A one-dimensional cluster ABC with contact forces

The real line holds one particle A of mass 4, one particle B of mass 3 and a fixed centre C. H = Σpᵢ²/2mᵢ + Σgᵢⱼδ(xᵢ − xⱼ) over three pairs (ħ = 1), where g(AB) = −3, g(AC) = 1 and g(BC) = −1. Is ABC stable, and where is the bottom E of its spectrum?

Decimal bounds, including those on the margin of stability, are rounded outwards (lower ones down, upper ones up). Percentages come from the printed bounds.

A pair of reduced mass μ has the cusp exp(−κ|x|), with κ = −μg: κ(AB) = 3 × 12/7 = 36/7, κ(AC) = −1 × 4 = −4 and κ(BC) = 1 × 3 = 3. So AB is bound at −½ × 36/7 × 3 = −54/7 and BC is bound at −½ × 3 × 1 = −3/2.

Share each particle's kinetic energy equally among its attractive pairs (one for A, two for B), which then have reduced masses μ(AB) = 12/5 and μ(BC) = 6. Dropping the AC repulsion leaves E ≥ −Σμg²/2 = −69/5 = −13.8000.

Barta: E is at least the least Hψ/ψ of any positive ψ. The product ψ of the three cusps cancels every δ, and decays in each gap at the rate a = Σκ of the pairs spanning it. With vᵢ = −∂ᵢ ln ψ/mᵢ, the three orderings up to reflection have
ordering | a | v | Hψ/ψ = −Σ½mv²
ABC | 8/7, −1 | −2/7, 5/7, 0 | −8/49 − 75/98 = −13/14
ACB | 8/7, 57/7 | −2/7, 0, 19/7 | −8/49 − 1083/98 = −157/14
BAC | 57/7, −1 | −19/7, 16/7, 0 | −1083/98 − 512/49 = −43/2
The least value, in BAC, proves E ≥ −43/2 = −21.5000. The rate between C and AB is −1, so ψ is not normalizable and is no trial state.

The v need not be a gradient. Squaring ∂ᵢ + mᵢvᵢ proves E ≥ −max Σ½mv² whenever the separation speeds of two neighbours, before and after their exchange, add up to at least −2g: 6 for AB, −2 for AC and 2 for BC. The centre C keeps v = 0. The optimum rounds to this, with v reversed and negated in mirror images.
ordering | v | Σ½mv²
ABC | −2.14, 0.52, 0 | 9.5648
ACB | 0, 0, 2.52 | 9.5256
BAC | −1.91, 1.43, 0 | 9.56195
In BAC, for instance, BA has 3.34 + 2.66 = 6 with ABC and AC has −1.43 + 0 = −1.43 with BCA. Hence E ≥ −9.5648.

For an upper bound, let the rate in a gap depend freely on the two groups that it separates: a = 5.1 for A–BC, 5.7 for B–AC and 0.57 for C–AB.
ordering | probability, rounded to sum to 1 | v | Σ½mv² | contacts Σga
ABC | 0.5013 | −1.275, 1.51, 0 | 6.671 | −15.3 − 0.57 = −15.87
ACB | 0.0501 | −1.275, 0, 1.9 | 8.666 | 5.1 − 5.7 = −0.6
BAC | 0.4486 | −1.9, 1.2825, 0 | 8.705 | −17.1 + 0.57 = −16.53
The unrounded entries give E ≤ −7.7171, and sums of 3, 8 and 24 such functions give −7.7958, −7.9742 and −7.9960 (0.78 s).

Against E ≤ −7.9960, relative gaps are 73% for shared kinetic energy, 169% for Barta and 19% for the unrounded v, whose bound is −9.5530 (9 ms). Dropping the AC repulsion lowers that to −10.421. Uncertified, the optimum's multipliers (and the trial state) give probability 0.293 (0.457) to ABC, 0.437 (0.404) to BAC and 0.270 (0.139) to ACB, while ⟨δ⟩ is 5.01 (5.01) for AB, under 0.01 (0.94) for AC and 4.09 (1.89) for BC.

Thresholds are −54/7 for C + AB, −3/2 for A + BC and 0 for B + AC. So ABC is stable, by at least 0.2817 and at most 1.8388, against C + AB.